A one-dimensional cluster A₃B₂ with contact forces

The real line holds three bosons A of mass 2 and two bosons B of mass 1. H = Σpᵢ²/2mᵢ + Σgᵢⱼδ(xᵢ − xⱼ) over ten pairs (ħ = 1), where g(AA) = 1, g(AB) = −2 and g(BB) = −1. Is A₃B₂ stable, and where is the bottom E of its spectrum?

Decimal bounds, including those on the margin of stability, are rounded outwards (lower ones down, upper ones up). Percentages come from the printed bounds.

A pair of reduced mass μ has the cusp exp(−κ|x|), with κ = −μg: κ(AA) = −1 × 1 = −1, κ(AB) = 2 × 2/3 = 4/3 and κ(BB) = 1 × 1/2 = 1/2. So AB is bound at −½ × 4/3 × 2 = −4/3 and B₂ is bound at −½ × 1/2 × 1 = −1/4.

Hall–Post: the internal kinetic energy is the sum of the pairs' relative ones with weights (mᵢ + mⱼ)/8, and each weight divides that pair's energy. Dropping the AA repulsion leaves E ≥ −6 × (4/3)/(3/8) − (1/4)/(1/4) = −67/3 ≥ −22.3334.

Barta: E is at least the least Hψ/ψ of any positive ψ. The product ψ of the ten cusps cancels every δ, and decays in each gap at the rate a = Σκ of the pairs spanning it. With vᵢ = −∂ᵢ ln ψ/mᵢ, the six orderings up to reflection have
ordering | a | v | Hψ/ψ = −Σ½mv² | probability, rounded to sum to 1
AAABB | 2/3, 10/3, 8, 9/2 | −1/3, −4/3, −7/3, 7/2, 9/2 | −1/9 − 16/9 − 49/9 − 49/8 − 81/8 = −283/12 | 0.0223
AABAB | 2/3, 10/3, 5/2, 9/2 | −1/3, −4/3, 5/6, −1, 9/2 | −1/9 − 16/9 − 25/72 − 1 − 81/8 = −481/36 | 0.0715
AABBA | 2/3, 10/3, 5/2, 2/3 | −1/3, −4/3, 5/6, 11/6, 1/3 | −1/9 − 16/9 − 25/72 − 121/72 − 1/9 = −145/36 | 0.4823
ABAAB | 2/3, 5/2, 5/2, 9/2 | −1/3, −11/6, 0, −1, 9/2 | −1/9 − 121/72 − 1 − 81/8 = −155/12 | 0.0953
ABABA | 2/3, 5/2, 5/2, 2/3 | −1/3, −11/6, 0, 11/6, 1/3 | −1/9 − 121/72 − 121/72 − 1/9 = −43/12 | 0.3215
BAAAB | 9/2, 5/2, 5/2, 9/2 | −9/2, 1, 0, −1, 9/2 | −81/8 − 1 − 1 − 81/8 = −89/4 | 0.0071
The least value, in AAABB, proves E ≥ −283/12 ≥ −23.5834. The probabilities go as 1/Πa, halved for ABABA and BAAAB with no separate mirror image, and averaging with their unrounded values gives E ≤ −5.9639.

The v need not be a gradient. Squaring ∂ᵢ + mᵢvᵢ proves E ≥ −max Σ½mv² whenever the separation speeds of two neighbours, before and after their exchange, add up to at least −2g: −2 for AA, 4 for AB and 2 for BB. The optimum rounds to this, with v reversed and negated in mirror images.
ordering | v | Σ½mv²
AAABB | 0, −0.75, −1.75, 2.01, 3.01 | 10.1751
AABAB | −0.66, −1.66, 0.17, 0.41, 3.68 | 10.14495
AABBA | −0.97, −1.97, 0.36, 1.36, 2.09 | 10.1795
ABAAB | −1.56, −1.42, 0.75, −0.25, 3.5 | 10.1918
ABABA | −1.92, −1.67, 0, 1.67, 1.92 | 10.1617
BAAAB | −2.86, 1, 0, −1, 2.86 | 10.1796
In ABAAB, for instance, AB has 0.14 + 3.86 = 4 with BAAAB, BA has 2.17 + 1.83 = 4 with AABAB, AA has 2 × (−1) = −2 and AB has 3.75 + 0.25 = 4 with ABABA. Hence E ≥ −10.1918.

For an upper bound, let the rate in a gap depend freely on the two groups that it separates: a = 2.3 for A–A₂B₂, 3.8 for B–A₃B, 4.7 for A₂–AB₂, 3.9 for AB–A₂B and 6.8 for B₂–A₃.
ordering | probability | v | Σ½mv² | contacts Σga
AAABB | 0.0990 | −1.15, −1.2, −1.05, 3, 3.8 | 15.59 | 2.3 + 4.7 − 13.6 − 3.8 = −10.4
AABAB | 0.1727 | −1.15, −1.2, 0.8, 0.05, 3.8 | 10.31 | 2.3 − 9.4 − 7.8 − 7.6 = −22.5
AABBA | 0.2853 | −1.15, −1.2, 0.8, 1.6, 1.15 | 5.685 | 2.3 − 9.4 − 3.9 − 4.6 = −15.6
ABAAB | 0.2081 | −1.15, −1.6, 0, 0.05, 3.8 | 9.825 | −4.6 − 7.8 + 3.9 − 7.6 = −16.1
ABABA | 0.1719 | −1.15, −1.6, 0, 1.6, 1.15 | 5.205 | −4.6 − 7.8 − 7.8 − 4.6 = −24.8
BAAAB | 0.0630 | −3.8, −0.05, 0, 0.05, 3.8 | 14.45 | −7.6 + 3.9 + 3.9 − 7.6 = −7.4
The unrounded entries give E ≤ −8.6517, and sums of 3, 8 and 24 such functions, with identical particles told apart and then symmetrized, give −8.8409, −9.0051 and −9.0875 (7.8 s).

Against E ≤ −9.0875, relative gaps are 146% for Hall–Post, 160% for Barta and 12% for the unrounded v, whose bound is −10.1725 (20 ms). Dropping the AA repulsion lowers that to −13.141. Uncertified, the optimum's multipliers (and the trial state) give probability 0.182 (0.242) to AABBA, 0.213 (0.216) to ABAAB and 0.206 (0.198) to AABAB, the trial state's three likeliest orderings, while ⟨δ⟩ is 0.58 (0.93) for AA, 1.71 (1.62) for AB and 1.56 (1.50) for BB.

The same bound on the fragments gives thresholds of at least −7.0694 for A + A₂B₂, at least −4.0228 for AB + A₂B, at least −3.7936 for B + A₃B, at least −3.6219 for A₂ + AB₂ and −1/4 for B₂ + A₃. So A₃B₂ is stable, by at least 2.0181, or about 22% of |E|.